Densest packings on the bcc lattice that avoid given separations

The infinite bcc lattice consists of the integer points (x, y, z) with all three coordinates even or all odd, with metric R² = x² + y² + z². Each site has an occupation n = 0 or 1. Pairs fall into symmetry classes, and no two particles may form a pair of an excluded class.

class | R² | example | pairs per site
2 | 4 | (0,0,0) to (2,0,0) | 3
3 | 8 | (0,0,0) to (2,2,0) | 6
4 | 11 | (0,0,0) to (3,1,1) | 12
8 | 20 | (0,0,0) to (4,2,0) | 12
9 | 24 | (0,0,0) to (4,2,2) | 12

Bound the greatest density θ of this hard-core gas, over all configurations, when the excluded classes are {2, 3}, {2, 3, 4, 8} or {2, 3, 4, 8, 9}.

An inequality that holds in every state of a small cluster can be averaged over all the cluster's symmetry images. That makes it a linear constraint on θ = ⟨n⟩ in any configuration, periodic or not. Below, a, b, c, … are the values on a cluster's sites, in order, and brackets give the classes of their pairs.

Excluding {2, 3}.
On the pair a (0,0,0), b (2,0,0) [excluded], ⟨(1−a)(1−b)⟩ = 1 − 2θ ≥ 0. Hence θ ≤ 1/2.
On the right triangle a (0,0,0), b (2,0,0), c (0,2,0) [all pairs excluded], only one particle fits, so 1 − 3θ ≥ 0. Hence θ ≤ 1/3.
On the square a (0,0,0), b (2,0,0), c (0,2,0), d (2,2,0) [all pairs excluded], only one particle fits, so 1 − 4θ ≥ 0. Hence θ ≤ 1/4.
With particles only at (0,0,0), with periods (1,1,1), (−1,3,−1), (−1,−1,3) (4-site cell, space group R-3m), θ = 1/4 is attained.

Excluding {2, 3, 4, 8}.
On a (0,0,−2), b (2,0,−2), c (−1,−1,−1), d (1,−1,−1), e (3,−1,−1), f (−1,1,−1), g (1,1,−1), k (3,1,−1), l (0,−2,0), m (2,−2,0), o (−2,0,0), p (0,0,0), r (2,0,0), s (4,0,0), t (0,2,0), u (2,2,0), v (−1,−1,1), w (1,−1,1), β (3,−1,1), γ (−1,1,1), ζ (1,1,1), η (3,1,1), κ (0,−2,2), ξ (0,0,2), π (2,0,2), ρ (2,2,2), add these lines, whose means follow the arrows:
  −3(a + b + d + g + l + o + s + u + w + β + γ + ζ) − 5(c + k + m + t) − 8(p + r + ξ + π) → −88θ
  5(cp + kr + pv + rη) + 3(er + fp + pγ + rβ) + 2(vκ + ηρ) − (cl + ku + lv + uη) − 2(ag + bd + oγ + sβ) − 3(af + be + vξ + ηπ) − 6(em + ft) → 0, in a further class 1, with R² = 3
  5(mξ + tπ) + 3(lπ + uξ) − 3(eζ + fw) − 5(dη + gv) → 0, in a further class 5, with R² = 12
  5(cπ + kξ) + 3(eξ + fπ) − 3(eκ + fρ) − 5(vρ + ηκ) → 0, in a further class 7, with R² = 19
  3(eγ + fβ) + cη + kv − 2(aρ + bκ + lρ + uκ) → 0, in a further class 9, with R² = 24
Over 388 allowed states the least sum is −11, so 1 − 8θ ≥ 0. Hence θ ≤ 1/8.
With particles only at (0,0,0), with periods (2,2,2), (2,−2,2), (−2,2,2) (8-site cell, space group Im-3m), θ = 1/8 is attained.

Excluding {2, 3, 4, 8, 9}. The bound θ ≤ 1/8 still holds.
With the same packing, θ = 1/8 is attained.

excluded classes | sites in the largest cluster that the bound uses | upper bound | packing's density | gap relative to that density
{2, 3} | 4 | 1/4 | 1/4 | 0
{2, 3, 4, 8} | 26 | 1/8 | 1/8 | 0
{2, 3, 4, 8, 9} | 26 | 1/8 | 1/8 | 0